Blume–Emery–Griffiths model on the flattened diamond lattice, with J₁, J₂, K₁, h and D

The infinite flattened diamond lattice has sites (0,0,0), (1,1,1), repeated with periods (0,0,4), (2,0,2) and (0,2,2), with metric R² = 7x² + 7y² + z². Each site has a spin S = 0 or ±1, and H = Σ J SᵢSⱼ + Σ K Sᵢ²Sⱼ² + Σ D Sᵢ² − Σ h Sᵢ, counting each pair once, with couplings labelled by symmetry class.

class | R² | example | pairs per site
1 | 15 | (0,0,0) to (1,1,1) | 2
2 | 16 | (0,0,0) to (0,0,4) | 1

Bound the ground-state energy per site, E₀, for (J₁, J₂, K₁, h, D) = (6, 5, 1, 5, 3), (−12, 9, 4, 1, 7) and (10, 7, 4, 1, 1).

With spatial averages M = ⟨S⟩, Q = ⟨S²⟩, C = ⟨SᵢSⱼ⟩ and X = ⟨Sᵢ²Sⱼ²⟩, the energy per site is E = 2J₁C₁ + J₂C₂ + 2K₁X₁ − hM + DQ. An inequality that holds in every state of a small cluster can be averaged over all the cluster's symmetry images. That makes it a linear constraint on these moments in any configuration, periodic or not. Below, a, b, c, … are the values on a cluster's sites, in order, and brackets give the classes of their pairs. Each step adds a constraint that the last optimum violates, and minimizes E again. The steps were picked from a wider search, with the final certificate known.

For (6, 5, 1, 5, 3), E = −5M + 3Q + 12C₁ + 5C₂ + 2X₁. Term by term, E ≥ −22 at the moments (M, Q, C₁, C₂, X₁) = (1, 0, −1, −1, 0).
On the site a (0,0,0), the integer N = a has ⟨N⟩ = M and ⟨N²⟩ = Q, so N(N−1) ≥ 0 gives L₁ = −M + Q ≥ 0. It was −1 at the last optimum; now linear programming gives E ≥ −19 at (1, 1, −1, −1, 0).
On (0,0,0), (0,0,4) [in class 2], (a+b)(a+b−1) ≥ 0 gives L₂ = −M + Q + C₂ ≥ 0. It was −1; now E ≥ −14 at (1, 1, −1, 0, 0).
On (0,0,0), (1,1,1) [in class 1], (a+b)(a+b−1) ≥ 0 gives L₃ = −M + Q + C₁ ≥ 0. It was −1, but (0, 1, −1, −1, 0) still reaches −14.
On the sites of L₃, ab + a²b² ≥ 0 in all 3² states, so L₄ = C₁ + X₁ ≥ 0. It was −1; now E ≥ −12 at (0, 1, −1, −1, 1).
On the tetrahedron a (0,0,0), b (1,1,1), c (2,0,2), d (0,0,4) [ab, bc in class 1; ad in 2; ac, cd in a further class 4, with R² = 32], 3a² + 2b² + d² + 2ab + ac + 2ad + 2bc − cd − 2a²b² ≥ 0 in all 3⁴ states, so L₅ = 3Q + 2C₁ + C₂ − X₁ ≥ 0. It was −1; now E ≥ −19/2 at (1/4, 1, −3/4, −3/4, 3/4).
On the sites of L₃, −a² − b² + a²b² ≥ −1 in all 3² states, so L₆ = 1 − 2Q + X₁ ≥ 0. It was −1/4; now E ≥ −8 at (1/3, 1, −2/3, −2/3, 1).
On a (0,0,0), b (1,1,1), c (2,0,2), d (1,−1,3), e (0,0,4), add these lines, whose means follow the arrows:
  −(a + b + c + d + e) → −5M
  a² + b² + c² + d² + e² → 5Q
  2(ab + bc + cd + de) → 8C₁
  2ae → 2C₂
Over 3⁵ states the least sum is −2, so L₇ = 2 − 5M + 5Q + 8C₁ + 2C₂ ≥ 0. It was −4/3; now E ≥ −48/7 at (1/7, 1, −4/7, −6/7, 1).
On a (2,0,−2), b (0,0,0), c (1,1,1), d (2,0,2), e (0,0,4), add:
  −(a + e) − 2(b + c + d) → −8M
  4c² + 3(b² + d²) → 10Q
  5(bc + cd) → 10C₁
  2(ad + be) → 4C₂
  −(b²c² + c²d²) → −2X₁
  2bd − (ab + de) → 0, in class 4
Over 3⁵ states the least sum is −2, so L₈ = 1 − 4M + 5Q + 5C₁ + 2C₂ − X₁ ≥ 0. It was −1/7; now E ≥ −88/13 at (1/13, 11/13, −7/13, −10/13, 9/13).
The certificate is E + 88/13 = (3/13)L₂ + (34/13)L₅ + (68/13)L₆ + (6/13)L₇ + (8/13)L₈, in which no term is negative. From above, a search of periodic cells suggests S = 0 where z ≡ 0, 4 mod 13; S = −1 for 2, 5, 7, 10, 12; otherwise S = +1 (26-site cell). Per cell SᵢSⱼ sums to −28 over 52 and −20 over 26 pairs, which matches the optimum, so E₀ = −88/13.
Relative to the ordering energy (a uniformly random configuration’s energy minus this one’s), 26/9 + 88/13 = 1130/117, the gap went 158%, 127%, 75%, 75%, 54%, 28%, 13%, 0.91%, 0, and dropping one constraint reopens it to 0.32% (L₂), 23% (L₅), 16% (L₆), 2.4% (L₇) or 0.91% (L₈). The simpler choice of S = 0 where z ≡ 0 mod 5; S = −1 for 1, 3; otherwise S = +1 (10-site cell) has moments (0, 4/5, −3/5, −3/5, 3/5), so the certificate's nonzero terms are L₂ = 1/5 and L₈ = 1/5, and it lies (3/13)·(1/5) + (8/13)·(1/5) = 11/65 above the lower bound.

For (−12, 9, 4, 1, 7), E = −M + 7Q − 24C₁ + 9C₂ + 8X₁. With L₁ to L₈, E ≥ −32 at (−1, 0, 1, −1, 0).
On the sites of L₂, (a+b)(a+b+1) ≥ 0 gives L₉ = M + Q + C₂ ≥ 0. It was −2; now E ≥ −25 at (0, 1/2, 1, −1/2, 0).
On the sites of L₃, −ab + a²b² ≥ 0 in all 3² states, so L₁₀ = −C₁ + X₁ ≥ 0. It was −1; now E ≥ −18 at (0, 1, 1, −1, 1).
On the sites of L₅, 3a² + 2b² + d² − 2ab + ac + 2ad − 2bc − cd − 2a²b² ≥ 0 in all 3⁴ states, so L₁₁ = 3Q − 2C₁ + C₂ − X₁ ≥ 0. It was −1; now E ≥ −10 at (1, 1, 1, 0, 1).
On the tetrahedron a (0,0,0), b (1,1,1), c (2,0,2), d (0,0,4), add:
  3b² + 2a² + c² → 6Q
  −2(ab + bc) → −4C₁
  ad → C₂
  −b²c² − 2a²b² → −3X₁
  ac − cd → 0, in class 4
Over 3⁴ states the least sum is 0, so L₁₂ = 6Q − 4C₁ + C₂ − 3X₁ ≥ 0. It was −1; now E ≥ −48/5 at (1/5, 4/5, 3/5, −3/5, 3/5).
On a (0,0,0), b (1,1,1), c (2,0,2), d (0,0,4), e (1,1,5), add:
  −(b + d) − 2(a + e) → −6M
  2b² + a² + c² → 4Q
  −de − 2(ab + bc) → −5C₁
  2(ad + be) → 4C₂
  d²e² − b²c² → 0, in class 1
  ac − cd → 0, in class 4
Over 3⁵ states the least sum is −3, so L₁₃ = 3 − 6M + 4Q − 5C₁ + 4C₂ ≥ 0. It was −2/5; now E ≥ −86/9 at (1/9, 7/9, 5/9, −2/3, 5/9).
The certificate is E + 86/9 = (1/3)L₂ + (83/9)L₆ + 7L₁₀ + (74/9)L₁₁ + (1/9)L₁₃. Take S = 0 where z ≡ 0, 4 mod 9; S = −1 for 1, 2, 3; otherwise S = +1 (18-site cell). Per cell SᵢSⱼ sums to 20 over 36 and −12 over 18 pairs, which matches the optimum, so E₀ = −86/9.
Relative to the ordering energy, 74/9 + 86/9 = 160/9, the gap went 126%, 87%, 48%, 2.5%, 0.25%, 0, and dropping one constraint reopens it to 0.25% (L₂), 16% (L₆), 29% (L₁₀), 5.0% (L₁₁) or 0.25% (L₁₃). For general couplings the multipliers are (4J₁ + 3J₂ + 4K₁ − h + D)/3 on L₂, (21J₂ − 8J₁ − 8K₁ − 10h − 11D)/18 on L₆, (4K₁ + D − J₂)/2 on L₁₀, (6J₂ − 4J₁ − 4K₁ − 5h − D)/9 on L₁₁ and (4h − 4J₁ − 3J₂ − 4K₁ − D)/18 on L₁₃. Varying h alone, the proof holds for 1/2 ≤ h ≤ 2. Below 1/2 the structure is beaten by S = 0 where z ≡ 1, 5 mod 8; S = −1 for 0, 6, 7; otherwise S = +1 (8-site cell), with moments (0, 3/4, 1/2, −3/4, 1/2).

For (10, 7, 4, 1, 1), E = −M + Q + 20C₁ + 7C₂ + 8X₁. With L₁ to L₁₃, E ≥ −54/5 at (−1/5, 1, −1, 0, 1).
On the sites of L₁₂, add:
  3b² + 2a² + c² → 6Q
  2(ab + bc) → 4C₁
  ad → C₂
  −b²c² − 2a²b² → −3X₁
  ac − cd → 0, in class 4
Over 3⁴ states the least sum is 0, so L₁₄ = 6Q + 4C₁ + C₂ − 3X₁ ≥ 0. It was −1; now E ≥ −53/5 at (0, 4/5, −3/5, −3/5, 3/5).
The certificate is E + 53/5 = (24/5)L₄ + (32/5)L₅ + (51/5)L₆ + (1/5)L₇ + (1/5)L₁₄. Take S = 0 where z ≡ 0 mod 5; S = −1 for 1, 3; otherwise S = +1 (10-site cell). Per cell SᵢSⱼ sums to −12 over 20 and −6 over 10 pairs, which matches the optimum, so E₀ = −53/5.
Relative to the ordering energy, 38/9 + 53/5 = 667/45, the gap went 1.3%, 0, and dropping one constraint reopens it to 24% (L₄), 4.3% (L₅), 21% (L₆), 0.34% (L₇) or 1.3% (L₁₄). As C₂ = −3/5 − (4/5)L₄ + (8/5)L₅ + (3/5)L₆ − (3/5)L₁₄, any configuration within ε of E₀ has −3/5 − 3ε ≤ C₂ ≤ −3/5 + (1/4)ε.

The searches whose results were kept took 0.7 s.